Weighted cluster bounds for the pair-hopping model on the trimerized chain at n = 1/3

Spin-½ electrons move on an infinite one-dimensional lattice with sites A, B and C in each cell. Each cell's bonds, with the far end's cell offset in brackets, are of two types:
  α (in trimers): A–B, B–C, with t = 1, W = −1
  β (between trimers): C–A(1), with t = 0.5, W = −0.25
Each site has two bonds.

  H = Σ_bonds [−t T_ij − W P_ij] + Σ_sites U d_i,

with T_ij = Σ_σ (c†_iσ c_jσ + h.c.), n_i = n_i↑ + n_i↓, d_i = n_i↑ n_i↓ and P_ij = c†_i↑ c†_i↓ c_j↓ c_j↑ + h.c. Here U = 2. There are n = 1/3 electrons per site, or 1 per cell, and e is the ground-state energy per site. How well do clusters of 2 to 7 sites bound e from below?

Bounds are rounded outwards (lower ones down, upper ones up), and levels are rounded down unless marked “about”. Unless stated otherwise, gaps and percentages come from the printed numbers.

Single bonds. Sharing each site's terms equally among its bonds writes H − μ Σ n_i, with μ = −1, as a sum of two-site operators h.
  α, 2 per cell (1 = A, 2 = B): h = −T_12 + P_12 + (d_1 + d_2) + 0.5(n_1 + n_2). Its covalent and even ionic singlets form [[1, −2], [−2, 3]]. With N = 0 to 4 electrons the lowest levels are 0, −0.5, 2 − √5 ≥ −0.2361, 1.5 and 4.
  β, 1 per cell (1 = C, 2 = A): h = −0.5 T_12 + 0.25 P_12 + (d_1 + d_2) + 0.5(n_1 + n_2). Its covalent and even ionic singlets form [[1, −1], [−1, 2.25]]. The levels are 0, 0, 1.625 − 0.125√89 ≥ 0.4457, 2 and 4.
A cell has ⟨Σ n_i⟩ = 1, so e ≥ [2 × (−0.5) + 0 − 1]/3 ≥ −0.6667.

Upper bounds come from trial states. Uncorrelated sites, filled at random so as to minimize just the on-site terms, have energy 0. A Hartree–Fock state in a doubled cell (local spins up to 0.23, hardly any net spin) gives e ≤ −0.49452. Matrix-product states of bond dimension 16, 40 and 100 give e ≤ −0.50378, −0.50392 and −0.50394. A gap is the distance from a lower bound to −0.50394, relative to the energy 0.50394 gained over the uncorrelated sites.

Anderson's clusters. Averaging a ground state over the lattice's symmetries keeps its energy and gives equivalent terms equal means. The equivalent sites are A ~ C. So if a cluster operator h has the same total coefficient, for each type of term, as one cell of H − μ Σ n_i, then 3e − μ = ⟨h⟩, which is at least the lowest level λ of h over all sectors of particle number and Sᶻ. Each bound has its own best μ, and a cluster's means refer to a mixture of the lowest states of h with the right density. The table gives the lower bound on e when each total is shared equally, and when the shares are optimized. Sites are named by position, so B1 is site B of cell 1.
row | sites | bonds | largest sector | equal weights | optimized | gap | seconds
(a) | B0 C0 A1 | 1α 1β | 9 | −0.68719 | −0.56205 | 12% | <0.1
(b) | B0 C0 A1 B1 | 2α 1β | 36 | −0.52976 | −0.52976 | 5.1% | <0.1
(c) | A0 B0 C0 A1 B1 | 3α 1β | 100 | −0.54129 | −0.52112 | 3.4% | 0.1
(d) | A0 B0 C0 A1 B1 C1 | 4α 1β | 400 | −0.54331 | −0.52082 | 3.3% | 0.2
(e) | B0 C0 A1 B1 C1 A2 B2 | 4α 2β | 1225 | −0.52550 | −0.51295 | 1.8% | 0.6
With equal weights (c) and (d) each lose to some smaller cluster. Optimized, (c) with 5 sites beats every equal-weight row.

Number the sites as listed, from 1. Row (a) has bonds α 12, β 23. Its optimized weights, at μ = −1.21, round to
  h = −2 T_12 − 0.5 T_23 + 2 P_12 + 0.25 P_23 + 2 d_2 + 2 d_3 + 2 d_1 + 2.4 n_2 + 0.02 n_3 + 1.21 n_1.
With 0, 1, 2, … electrons the lowest levels are about 0.00, −0.476, −0.480, 0.86, 2.89, 7.33, 13.26. The proved minimum gives e ≥ [−0.48026 − 1.21]/3 = −0.56342. A separate certificate, not shown, has less rounded coefficients, and its own minimum over all particle numbers gives −0.56205.

Row (c) has bonds α 12 23 45, β 34. Its optimized weights, at μ = −1.34, round to
  h = −0.49 T_12 − 0.99 T_23 − 0.52 T_45 − 0.5 T_34 + 0.11 P_12 + 1.34 P_23 + 0.55 P_45 + 0.25 P_34 + 0.62 d_1 + 1.74 d_3 + 1.64 d_4 + 1.68 d_2 + 0.32 d_5 + 0.45 n_1 + 1.34 n_3 + 0.89 n_4 + 0.97 n_2 + 0.37 n_5.
The levels are about 0.00, −0.221, −0.225, 0.06, 0.45, 1.45, 2.63, 4.37, 6.79, 10.02, 14.04. The proved minimum gives e ≥ [−0.22455 − 1.34]/3 ≥ −0.52152. A separate certificate with less rounded coefficients gives −0.52112.

Row (d) has bonds α 12 23 45 56, β 34. Its optimized weights, at μ = −1.08, round to
  h = −0.49(T_12 + T_56)/2 − 1.51(T_23 + T_45)/2 − 0.5 T_34 − 0.33(P_12 + P_56)/2 + 2.33(P_23 + P_45)/2 + 0.25 P_34 + 0.93(d_1 + d_6)/2 + 3.07(d_3 + d_4)/2 + 2(d_2 + d_5)/2 + 0.2(n_1 + n_6)/2 + 1.96(n_3 + n_4)/2 + 1.08(n_2 + n_5)/2.
The levels are about 0.00, −0.32, −0.482, −0.475, −0.41, 0.08, 0.66, 1.52, 2.49, 4.23, 6.23, 9.14, 12.48. The proved minimum gives e ≥ [−0.48245 − 1.08]/3 ≥ −0.52082.

Row (e) has bonds α 12 34 45 67, β 23 56. In its certificate, at μ = −1.19, h is the sum over rows of the coefficient times the average of the operators.
operators | equal share | mean at equal shares (uncertified) | optimized coefficient, rounded
T_ij on α bonds, total −2:
  T_12, T_67 | 1/2 | 0.60 | −0.46
  T_34, T_45 | 1/2 | 0.79 | −1.54
d_i on A and C, total 4:
  d_2, d_6 | 1/2 | 0.002 | 1.82
  d_3, d_5 | 1/2 | 0.005 | 2.18
d_i on B, total 2:
  d_1, d_7 | 2/3 | 0.0004 | 0.48
  d_4 | 1/3 | 0.03 | 1.52
P_ij on α bonds, total 2:
  P_12, P_67 | 1/2 | 0.002 | 0.06
  P_34, P_45 | 1/2 | 0.02 | 1.94
n_i on A and C, total 2.38:
  n_2, n_6 | 1/2 | 0.30 | 0.72
  n_3, n_5 | 1/2 | 0.30 | 1.66
n_i on B, total 1.19:
  n_1, n_7 | 2/3 | 0.31 | 0.27
  n_4 | 1/3 | 0.57 | 0.92
The terms that leave no choice add −0.5(T_23 + T_56)/2 + 0.25(P_23 + P_56)/2.
The levels are about 0.00, −0.28, −0.349, −0.349, −0.24, −0.05, 0.28, 0.91, 1.60, 2.65, 3.92, 5.46, 7.20, 9.83, 13.14. The proved minimum gives e ≥ [−0.34906 − 1.19]/3 = −0.51302. A separate certificate with less rounded coefficients gives −0.51295. Equal weights let ⟨n_4⟩ exceed ⟨n_1⟩ by 0.26, and the optimum brings both to about 0.42.

Reweighting (e) gains 0.01255, or 58% of its gap at equal weights. By the unrounded bounds of separate runs, reweighting only n_i gives 65% of that gain, only d_i gives 44%, only P_ij gives 30% and only T_ij gives 21%. Reweighting all but n_i gives 44%, all but d_i gives 97%, all but P_ij gives 98% and all but T_ij gives 79%.

The gap 0.00901 of (e) splits among the terms of H by the difference of their uncertified means:
term | coefficient per site | mean in the bound | in the best trial state | part of the gap
T_ij on α bonds | −2/3 | 0.67719 | 0.67784 | −0.00043
T_ij on β bonds | −1/6 | 0.44969 | 0.37609 | 0.01227
d_i on A and C | 4/3 | 0.00370 | 0.00318 | −0.00069
d_i on B | 2/3 | 0.00434 | 0.00338 | −0.00064
P_ij on α bonds | 2/3 | 0.00757 | 0.00546 | −0.00141
P_ij on β bonds | 1/12 | 0.00703 | 0.00606 | −0.00008
These approximate parts add up to 0.00902.

Result: −0.51295 ≤ e ≤ −0.50394, a gap of 1.8%. The lower bound comes from the separate certificate for row (e). The best mean-field energy found, −0.49452, is too high by 0.00942 to 0.01843.